Gap at charge neutrality of a Dirac cone in a hexagonal superlattice with plane group p6mm

In the infinite plane, H = σ·p + U + mσz with p = −i∇ and

U = 0.3 C₁ + 0.2 C₂
m = 0.2
C₁ = cos(2x − y) + cos(x − 2y) + cos(x + y)
C₂ = cos 2x + cos 2y + cos(2x − 2y)

The coordinates are the phases of the reciprocal basis vectors b₁ and b₂, the second anticlockwise of the first, and energies are in units of ħ|b₁| times the cone's velocity. Reciprocal vectors G = (h, j) have integer entries, and |G|² = h² + hj + j². Number the bands in order as …, −1, 1, …, continuing from the bare cones. Bound Δ = min E₁(k) − max E₋₁(k).

Bounds, including those on ‖W‖ and |k| below, are rounded outwards (lower ones down, upper ones up). Percentages and bounds on Δ come from the printed numbers.

Subdivision and term-by-term estimates bound the two entries of W = U + mσz: −0.41 ≤ 0.2 + 0.3 C₁ + 0.2 C₂ ≤ 1.7 and −0.81 ≤ −0.2 + 0.3 C₁ + 0.2 C₂ ≤ 1.3. So ‖W‖ ≤ 1.7.

H has no lowest level, so a truncated matrix A gives no bound by itself. In the window |E| < 0.65, and for |k| ≤ 0.578, an omitted wave keeps a margin d = |G| − 0.578 − 1.7 − 0.65. If every d is positive, the omitted block of H − E has an inverse between ±1/d, even while W is being switched on. So by the Schur complement, with N states kept, bands −1 and 1 lie between levels N/2 and N/2 + 1 of A − R and the same levels of A + R, where R = Σ W|p⟩⟨p|W/d over the omitted states. A bound counts only if it falls inside the window. Where a coarse search puts the edges:

states | least d | E₋₁ at Γ, in A | certified | E₁ at Γ, in A | certified
14 | (√3 − 0.578) − 2.35 ≈ −1.20 | −0.2000 | no bound | 0.2000 | no bound
38 | (√7 − 0.578) − 2.35 ≈ −0.28 | −0.1673 | no bound | 0.1852 | no bound
86 | (√13 − 0.578) − 2.35 ≈ 0.68 | −0.1644 | [−0.171, −0.156] | 0.1850 | [0.1804, 0.1897]
170 | (√25 − 0.578) − 2.35 ≈ 2.07 | −0.16326 | [−0.16334, −0.16318] | 0.18495 | [0.18491, 0.18499]

In A, E₋₁ is too low with 14, 38 or 86 states, and E₁ is too high with 14 or 38 states. The lattice's symmetries, with the spin turned to match and time reversed for each reflection, leave 1/12 of the zone, a triangle with corners Γ = (0, 0), M = (1/2, 0) and K = (1/3, 1/3).

k | bare cones | E₋₁ | E₁
Γ | 0, 0 | [−0.164, −0.163] | [0.184, 0.185]
M | −0.50, 0.50 | [−0.465, −0.464] | [0.502, 0.504]
K | −0.58, 0.58 | [−0.514, −0.513] | [0.563, 0.564]

A is affine in k. On a triangle, the top Ritz value of A + R in the centre's states up to band −1 is convex, and so greatest at a corner. Six triangles give E₋₁ ≤ −0.153:

corners | top Ritz value there
Γ, (1/8, 0), (1/24, 1/24) | −0.153, −0.190, −0.174
(1/24, 1/24), (1/8, 0), (1/12, 1/12) | −0.172, −0.194, −0.205
(1/12, 1/12), (1/4, 0), (1/6, 1/6) | −0.202, −0.268, −0.301
(1/8, 0), (1/4, 0), (1/12, 1/12) | −0.195, −0.271, −0.201
(1/6, 1/6), M, K | −0.298, −0.444, −0.500
(1/4, 0), M, (1/6, 1/6) | −0.274, −0.457, −0.290

For E₁, add to A − R a large multiple of the projector on the centre's states up to band −1. By its rank, the least eigenvalue is still at most the level that bounds E₁. That is concave, and so least at a corner. Six triangles give E₁ ≥ 0.175:

corners | least eigenvalue there
Γ, (1/8, 0), (1/24, 1/24) | 0.175, 0.212, 0.196
(1/24, 1/24), (1/8, 0), (1/12, 1/12) | 0.194, 0.216, 0.227
(1/12, 1/12), (1/4, 0), (1/6, 1/6) | 0.223, 0.291, 0.324
(1/8, 0), (1/4, 0), (1/12, 1/12) | 0.217, 0.294, 0.223
(1/6, 1/6), M, K | 0.321, 0.479, 0.546
(1/4, 0), M, (1/6, 1/6) | 0.296, 0.494, 0.313

Conversely, E₋₁ ≥ −0.16334 at Γ and E₁ ≤ 0.18499 there too, so Δ ≤ 0.34833. The slack is the distance to that, as a share of its size. Now bisect the worst cell repeatedly, each half keeping its parent's bound if that is better.

triangles | max E₋₁ ≤ | min E₁ ≥ | Δ ≥ | slack | time
6 + 6 | −0.153 | 0.175 | 0.328 | 5.8% | 0.7 s
24 + 24 | −0.16318 | 0.18491 | 0.34809 | 0.069% | 3.0 s

So 0.34809 ≤ Δ ≤ 0.34833. Discarding the cells whose bounds rule them out puts the maximum within 0.019 of Γ and the minimum within 0.0091 of Γ, up to symmetry.